An electron in a layer with image forces and an electric field: hypervirial bounds

In effective atomic units, H = −½ d²/dz² − 0.25/z − 0.1z acts in the 1D continuum region 0 < z < 4, with ψ = 0 on both walls. The 1/z term is the attraction to an image charge. The electric force is 0.1, towards the right wall. Use moments of the density to locate E, the lowest level, and its force on the wall at z = R = 4, meaning −∂E/∂R at fixed potential.

Bounds, including intermediate ones, are rounded outwards (lower ones down, upper ones up), and the e at which the search starts is rounded down. Gaps come from the printed numbers.

With z = 4x and e = 32E, u = ψ obeys −u″ + Qu = eu, where Q = −2/x − (64/5)x. Let ∫u² dx = 1 and w = u′(1)². For g(0) = 0, the commutator with g∂ + ∂g gives ⟨Dg⟩ = g(1)w, where Dg = ½g‴ + 2(e − Q)g′ − Q′g. So
  g = x: w = 2e + 2⟨1/x⟩ + (192/5)⟨x⟩
  g = x²: w = 4e⟨x⟩ + 6 + 64⟨x²⟩
  g = x³: w = 6e⟨x²⟩ + 3 + 10⟨x⟩ + (448/5)⟨x³⟩
  g = x⁴: w = 8e⟨x³⟩ + 12⟨x⟩ + 14⟨x²⟩ + (576/5)⟨x⁴⟩
  g = x⁵: w = 10e⟨x⁴⟩ + 30⟨x²⟩ + 18⟨x³⟩ + (704/5)⟨x⁵⟩
  g = x⁶: w = 12e⟨x⁵⟩ + 60⟨x³⟩ + 22⟨x⁴⟩ + (832/5)⟨x⁶⟩
If Dg > 0 inside and g(1) ≤ 0, the two sides have opposite signs, so no level has that e. Dg is linear in e, so checking two energies excludes all between. The windows below are placed knowing the levels, from local-energy bounds.

The term −0.1z is at least −0.4. Removing the wall at z = 4 lowers every level, to the Coulomb level n = 1, so E ≥ −0.25²/(2·1²) − 0.4 ≥ −0.4313. The search therefore starts at e = −14.

g = x − 4x² + 3x³ has g(1) = 0 and
  x·Dg = e(2x − 16x² + 18x³) + 2 − 15x + (342/5)x² − 256x³ + (1344/5)x⁴.
At e = −14 that is 2 − 43x + (1462/5)x² − 508x³ + (1344/5)x⁴, which stays above 0.13 on 0 < x < 1, coming closest near x = 0.10.
At e = −6 that is 2 − 27x + (822/5)x² − 364x³ + (1344/5)x⁴, which stays above 0.54 on 0 < x < 1, coming closest near x = 0.13.
This excludes −14 ≤ e ≤ −6.

g = x − 2x² + x⁴ has g(1) = 0 and
  x·Dg = e(2x − 8x² + 8x⁴) + 2 − 12x + (252/5)x² − 114x³ + (576/5)x⁵.
At e = −6 that is 2 − 24x + (492/5)x² − 114x³ − 48x⁴ + (576/5)x⁵, which stays above 0.17 on 0 < x < 1, coming closest near x = 0.18.
At e = −5 that is 2 − 22x + (452/5)x² − 114x³ − 40x⁴ + (576/5)x⁵, which stays above 0.27 on 0 < x < 1, coming closest near x = 0.20.
This excludes −6 ≤ e ≤ −5.

g = 5x − 11x² − x³ + 17x⁵ − 10x⁶ has g(1) = 0 and
  x·Dg = e(10x − 44x² − 6x³ + 170x⁵ − 120x⁶) + 10 − 69x + 182x² − 194x³ − (1918/5)x⁴ − 220x⁵ + (11968/5)x⁶ − 1664x⁷.
At e = −5 that is 10 − 119x + 402x² − 164x³ − (1918/5)x⁴ − 1070x⁵ + (14968/5)x⁶ − 1664x⁷, which stays above 0.13 on 0 < x < 1, coming closest near x = 0.18.
At e = −3 that is 10 − 99x + 314x² − 176x³ − (1918/5)x⁴ − 730x⁵ + (13768/5)x⁶ − 1664x⁷, which stays above 0.2 on 0 < x < 1, coming closest near x = 0.52.
This excludes −5 ≤ e ≤ −3.

g = x − 56x² + 215x³ − 270x⁴ + 110x⁵ has g(1) = 0 and
  x·Dg = e(2x − 224x² + 1290x³ − 2160x⁴ + 1100x⁵) + 2 + 309x − (5258/5)x² − 4064x³ + 21244x⁴ − 31104x⁵ + 15488x⁶.
At e = 7 that is 2 + 323x − (13098/5)x² + 4966x³ + 6124x⁴ − 23404x⁵ + 15488x⁶, which stays above 0.89 on 0 < x < 1, coming closest near x = 0.28.
At e = 9 that is 2 + 327x − (15338/5)x² + 7546x³ + 1804x⁴ − 21204x⁵ + 15488x⁶, which stays above 0.049 on 0 < x < 1, coming closest near x = 0.25.
This excludes 7 ≤ e ≤ 9.

Local-energy bounds show that the lowest level is the only one between e = −3 and 7, with the next Δ ≈ 28.2 higher. For each degree of g, linear programs extend chains of excluded windows inwards from those two values until the steps become small, each aimed part of the way to the known level and checked exactly. On what is left, any g with g(1) = 1 puts w between the extremes of Dg.
degree | new windows | e ≥ | e ≤ | gap/Δ | w ≥ | w ≤ | seconds
4 | 0 | −3 | 7 | 0.35 | 17 | 46 | 0.07
6 | 7 | −2.5 | 1.0 | 0.12 | 18 | 30 | 0.2
8 | 14 | −1.57 | −0.57 | 0.035 | 20.8 | 24.3 | 0.4
10 | 15 | −1.53 | −1.04 | 0.017 | 20.9 | 22.7 | 0.5
12 | 11 | −1.49 | −1.17 | 0.011 | 21.0 | 22.2 | 0.5
14 | 3 | −1.47 | −1.18 | 0.010 | 21.15 | 22.12 | 0.4
16 | 5 | −1.46 | −1.19 | 0.0096 | 21.18 | 22.08 | 0.6
The best of these give −0.0457 ≤ E ≤ −0.0371, and the force w/(2R³) = w/128 lies between 0.1654 and 0.1725.

The eigenfunction has e ≈ −1.44, ⟨1/x⟩ ≈ 2.482, ⟨x⟩ ≈ 0.4990 and ⟨x²⟩ ≈ 0.2831 (uncertified), so the first relation reads w ≈ −2.88 + 4.96 + 19.16 ≈ 21.2.